A moment bootstrap for the extended Hubbard model on a chain with four-rings and five sites per cell at n = 4/5

Spin-½ electrons move on an infinite one-dimensional lattice with sites A, B, C, D and E in each cell. Each cell's bonds, with the far end's cell offset in brackets, are of three types:
  α: A–E
  β: B–C, C–D
  γ: B–E, D–E, E–B(1), E–D(1)
Coordination numbers are 1 for A, 3 for B and D, 2 for C, and 5 for E.

  H = Σ_bonds [−t T_ij + V n_i n_j] + Σ_sites U d_i,

with T_ij = Σ_σ (c†_iσ c_jσ + h.c.), n_i = n_i↑ + n_i↓ and d_i = n_i↑ n_i↓. Here t = 1, V = 3 and U = 4. There are n = 4/5 electrons per site, or 4 per cell, and e is the ground-state energy per site. Which families of operators raise the lower bound on e most?

Bounds on e are rounded outwards (lower ones down, upper ones up). Gaps and percentages come from the rounded bounds.

For any operators O_a, the matrix ⟨O_a† O_b⟩ is positive semidefinite. The expectation values (moments) of a ground state averaged over the symmetries of H obey this. So the least energy of all symmetric moments that do, and that have the given density, is a lower bound, which a sum of squares certifies. Sites are named by position, so B1 is site B of cell 1. The equations of motion
  [c↑(A0), H] = 4 n↓(A0) c↑(A0) − c↑(E0) + 3 n(E0) c↑(A0),
  [c↑(B1), H] = −[c↑(E0) + c↑(C1) + c↑(E1)] + 4 n↓(B1) c↑(B1) + 3 [n(E0) + n(C1) + n(E1)] c↑(B1),
  [c↑(C0), H] = −[c↑(B0) + c↑(D0)] + 4 n↓(C0) c↑(C0) + 3 [n(B0) + n(D0)] c↑(C0)
suggest which O to try.

Positive density matrices on single bonds, kept throughout, give e ≥ −0.5772. At that optimum the amplitudes g = ⟨c†_i↑ c_j↑⟩ around site E have Σg² = 0.3880² + 4 × 0.3096² ≈ 0.534, above Pauli's limit ⟨n↑⟩(1 − ⟨n↑⟩) = 0.283 × 0.717 ≈ 0.203. Operators are taken from windows: those of radius 0 and 1, counted in bonds, around the sites A0 E0 B1 C1 D1 E1 hold 6 and 11 sites. Taking as O every c_i and c†_i in the largest window gives −0.0792. That optimum has Σg² = 0.311² + 4 × 0.154² ≈ 0.192. The site is empty, spin up, spin down or doubly occupied with probabilities 0.6423, 0.0699, 0.0699 and 0.2179, for which Cauchy–Schwarz allows 0.0699(√0.6423 + √0.2179)² ≈ 0.112, so no state has these moments. Adding b_iσ = (2n_i,−σ − 1)c_iσ gives 0.0105.

Upper bounds come from trial states. Uncorrelated sites, filled at random so as to minimize just the on-site terms, have energy 2.688. A Hartree–Fock state (local spins up to 0.49, a net spin of 0.20 per site) gives e ≤ 0.4531. Matrix-product states of bond dimension 16 and 40 give e ≤ 0.4389 and 0.4388, the last with Sᶻ = 1 per cell. A gap is the distance from a lower bound to 0.4388, relative to the energy 2.688 − 0.4388 = 2.2492 gained over the uncorrelated sites.

Each round now tries every remaining family and keeps the best. One-site operators fill the window of radius 1, and the others that of radius 0, which has 7 bonds. Here a pair i, j is a bond; a triple i, j, k is any three connected sites; l is two bonds from i; ñ_i = n_i − 1; S is the spin. Adjoints and all spin components are included. The 3-site ρ is the density matrix of the sites A0 B0 E0 and B0 C0 D0. A ground state also has ⟨[H, O]⟩ = 0, which is tried for number-conserving O of low degree whose equation needs no new moments. Trials above a size limit were skipped. Each entry is the rise of the rounded lower bound, in percent of the distance 0.4283 from 0.0105 to the upper bound, and 0 stands for anything under 0.05.
family | new moments at first | round 1 | round 2 | round 3 | round 4 | round 5 | round 6
{n_i, n_i², S_i, c†_i c_j} | 149 | 32.4 | 7.3 | 4.5 | 5.4 | kept | kept
{c_i c_i, c_i c_j} | 51 | 4.5 | 3.7 | 0.3 | 0 | 0 | 0
ñ_i c_j | 110 | 51.6 | kept | kept | kept | kept | kept
S_i c_j | 121 | 8.7 | 14.5 | 5.3 | kept | kept | kept
c†_i c_j c_j | 108 | 3.9 | 4.9 | 2.2 | 1.6 | 1.6 | 1.3
S_i b_j | 121 | 5.3 | 3.3 | 3.2 | 1.5 | not tried | not tried
c†_i c_j c_k | 646 | 0.2 | 27.2 | kept | kept | kept | kept
c_i c_j c_k | 180 | 0 | 0 | 1.0 | 0.2 | 0.3 | 0
c†_i c_l | 40 | 0 | 0 | 0 | 0 | 0.5 | 0.4
S_i c_l | 128 | 0.3 | 2.9 | 2.6 | 1.1 | not tried | not tried
3-site ρ | 121 | 29.9 | 15.7 | 3.7 | 1.4 | 2.1 | kept
⟨[H, O]⟩ = 0 | 0 | no equations | 1.4 | 1.4 | 1.3 | 0.7 | 0.6
Once ñ_i c_j is in, the gain from c†_i c_j c_k grows from 0.2% to 27.2%. Most of what {n_i, n_i², S_i, c†_i c_j} offered in round 1 is also supplied by ñ_i c_j.

In the ladder each row adds to those above it. The last columns are some uncertified means at one optimum. Sums and limits use their unrounded values.
added | moments | largest matrix | seconds for this solve alone | lower bound | gap | d_i on A | d_i on B and D | T_ij on α | T_ij on β | T_ij on γ | Σg² | its Cauchy–Schwarz limit
bonds only | 38 | 4 | <0.1 | −0.5772 | 45% | 0.261 | 0.160 | 1.552 | 1.533 | 1.238 | 0.534 | 0.201
c_i | 52 | 11 | <0.1 | −0.0792 | 23% | 0.642 | 0.060 | 1.243 | 1.044 | 0.617 | 0.192 | 0.112
b_i | 87 | 22 | <0.1 | 0.0105 | 19% | 0.395 | 0.150 | 1.255 | 1.108 | 0.545 | 0.173 | 0.194
ñ_i c_j | 197 | 36 | <0.1 | 0.2313 | 9.2% | 0.329 | 0.198 | 0.593 | 1.057 | 0.448 | 0.072 | 0.103
c†_i c_j c_k | 902 | 102 | 2 | 0.3480 | 4.0% | 0.306 | 0.225 | 0.426 | 0.926 | 0.378 | 0.047 | 0.068
S_i c_j | 1031 | 116 | 2 | 0.3707 | 3.0% | 0.265 | 0.240 | 0.340 | 0.917 | 0.363 | 0.040 | 0.060
{n_i, n_i², S_i, c†_i c_j} | 1110 | 116 | 4 | 0.3939 | 2.0% | 0.297 | 0.219 | 0.388 | 0.935 | 0.332 | 0.037 | 0.062
3-site ρ | 1164 | 116 | 3 | 0.4030 | 1.6% | 0.240 | 0.248 | 0.366 | 0.945 | 0.322 | 0.034 | 0.056
c†_i c_j c_j | 1288 | 130 | 5 | 0.4087 | 1.3% | 0.196 | 0.267 | 0.338 | 0.949 | 0.312 | 0.031 | 0.050

From the bound 0.4087 after round 6, leaving out ñ_i c_j costs 0.0903; c_i costs 0.0841; c†_i c_j c_k costs 0.0326; {n_i, n_i², S_i, c†_i c_j} costs 0.0256; b_i costs 0.0155; S_i c_j costs 0.0136; 3-site ρ costs 0.0081; c†_i c_j c_j costs 0.0057.

The gap 0.0301 of the best bound splits among the terms of H by the difference of their uncertified means:
term | coefficient per site | mean in the bound | in the best trial state | part of the gap
d_i on A | 0.8 | 0.19605 | 0.02125 | −0.140
d_i on B and D | 1.6 | 0.26691 | 0.34158 | 0.119
d_i on C | 0.8 | 0.04773 | 0.01789 | −0.024
d_i on E | 0.8 | 0.01100 | 0.00042 | −0.008
T_ij on α bonds | −0.2 | 0.33825 | 0.16480 | 0.035
n_i n_j on α bonds | 0.6 | 0.08840 | 0.03725 | −0.031
T_ij on β bonds | −0.4 | 0.94945 | 0.96698 | −0.007
n_i n_j on β bonds | 1.2 | 0.25359 | 0.28664 | 0.040
T_ij on γ bonds | −0.8 | 0.31186 | 0.24147 | 0.056
n_i n_j on γ bonds | 2.4 | 0.04892 | 0.04466 | −0.010

Result: 0.4087 ≤ e ≤ 0.4388, a gap of 1.3%.